3 to 20 fermions held together by a power-law potential

N identical fermions move in the three-dimensional continuum at zero total momentum, with H = Σpᵢ²/2m + Σv(rᵢⱼ) over all pairs and v(r) = r⁶. Units are ħ = m = 1. All have the same spin. Bound the bottom E of the spectrum for N = 3, 6, 8 and 20.

Bounds are rounded outwards (lower ones down, upper ones up), with each boson energy in the summary rounded up; error margins can move even an exact value by one in its last digit. Gaps come from the printed numbers.

Pairs. At zero total momentum H is the sum over pairs of ap² + v with a = 2/N (Hall–Post), so an even pair is above that operator's lowest even level, and an odd pair above its lowest odd one. Here every pair is odd.
Stars. H is also half the sum, over each choice of a central particle, of the others moving independently around it in ap² + v with a = 1/(N − 1) (Lévy-Leblond). They must fill its levels by Pauli's rule. Let Fₙ be the sum of the lowest n states; labels such as 1p count the levels within a partial wave. A spin state with n particles then contributes [(N − n)Fₙ + nFₙ₋₁]/2.
Upper bounds come from determinants of oscillator orbitals, the lowest being exp(−r²/2s), filled in the order x, y, z, xx, xy, xz, yy, …. With Q quanta, their internal kinetic energy is (Q + (3/2)(N − 1))/2s, and their potential energy is a sum of Talmi integrals Iₖ, the means of v in the densities r²ᵏ exp(−r²/2s). As v is convex in r², any tangent α + λr² lies below it, and that solvable problem bounds E from the same side (envelope theory).

N = 3. At a = 2/3 the even and odd levels are at least 3.200 and 6.245. So E ≥ 3 × 6.245 ≥ 18.73. At a = 1/2 the lowest states are at or above 2.579 (1s) and 5.033 (1p ×3), so E ≥ 1.5 F₂ = 1.5 × 7.612 ≥ 11.41. The determinant has Q = 2 and ⟨H⟩ = 2.5/s + 3I₁. At s = 0.172, I₀, I₁, … ≈ 0.5343, 1.603, so ⟨H⟩ ≈ 14.535 + 4.809 and E ≤ 19.35. The tangent at r = 1.04 has α ≈ −2.531 and λ ≈ 3.510, so E ≥ 3α + 5√(6λ) ≥ 15.35.

N = 6. At a = 1/3 the even and odd levels are at least 1.903 and 3.713. So E ≥ 15 × 3.713 ≥ 55.69. At a = 1/5 the lowest states are at or above 1.297 (1s), 2.531 (1p ×3) and 3.993 (1d ×5), so E ≥ 3 F₅ = 3 × 12.883 ≥ 38.64. The determinant has Q = 7 and ⟨H⟩ = 7.25/s + (29/2)I₁ − 5I₂ + (11/2)I₃. At s = 0.131, I₀, I₁, … ≈ 0.23605, 0.70815, 1.5579, 2.8933, so ⟨H⟩ ≈ 55.344 + 18.392 and E ≤ 73.74. The tangent at r = 0.993 has α ≈ −1.9175 and λ ≈ 2.9169, so E ≥ 15α + 14.5√(12λ) ≥ 57.02.

N = 8. At a = 1/4 the even and odd levels are at least 1.533 and 2.993. So E ≥ 28 × 2.993 ≥ 83.80. At a = 1/7 the lowest states are at or above 1.008 (1s), 1.967 (1p ×3) and 3.103 (1d ×5), so E ≥ 4 F₇ = 4 × 16.218 ≥ 64.87. The determinant has Q = 11 and ⟨H⟩ = 10.75/s + (105/4)I₁ − (25/2)I₂ + (57/4)I₃. At s = 0.119, I₀, I₁, … ≈ 0.1769, 0.5308, 1.168, 2.169, so ⟨H⟩ ≈ 90.34 + 30.24 and E ≤ 120.58. The tangent at r = 0.97 has α ≈ −1.666 and λ ≈ 2.656, so E ≥ 28α + 21.5√(16λ) ≥ 93.50.

N = 20. At a = 1/10 the even and odd levels are at least 0.771 and 1.505. So E ≥ 190 × 1.505 ≥ 285.9. At a = 1/19 the lowest states are at or above 0.476 (1s), 0.930 (1p ×3), 1.467 (1d ×5), 1.641 (2s), 2.077 (1f ×7) and 2.337 (2p ×3), so E ≥ 10 F₁₉ = 10 × 31.455 ≥ 314.5. The determinant has Q = 45 and ⟨H⟩ = 36.75/s + (5145/32)I₁ − (1455/8)I₂ + (4795/16)I₃ − (1575/8)I₄ + (3465/32)I₅. At s = 0.0839, I₀, I₁, … ≈ 0.062012, 0.18604, 0.40928, 0.76009, 1.2668, 1.9578, so ⟨H⟩ ≈ 438.0 + 145.9 and E ≤ 583.9. The tangent at r = 0.916 has α ≈ −1.1814 and λ ≈ 2.1120, so E ≥ 190α + 73.5√(40λ) ≥ 451.0.

Summary. The first bound puts every pair in the even level. The gap is between the best lower bound and the upper one, relative to the trial state's kinetic energy.
N | no Pauli rule | parity | stars | envelope | upper bound | gap
3 | 9.60 | 18.73 | 11.41 | 15.35 | 19.35 | 4.3% (parity)
6 | 28.54 | 55.69 | 38.64 | 57.02 | 73.74 | 30% (envelope)
8 | 42.92 | 83.80 | 64.87 | 93.50 | 120.58 | 30% (envelope)
20 | 146.4 | 285.9 | 314.5 | 451.0 | 583.9 | 30% (envelope)
Subtracting the energy of a Gaussian state of as many bosons proves that antisymmetry costs at least 18.73 − 10.03 = 8.70 for N = 3, 57.02 − 29.79 = 27.23 for N = 6, 93.50 − 44.82 = 48.68 for N = 8 and 451.0 − 153.0 = 298.0 for N = 20.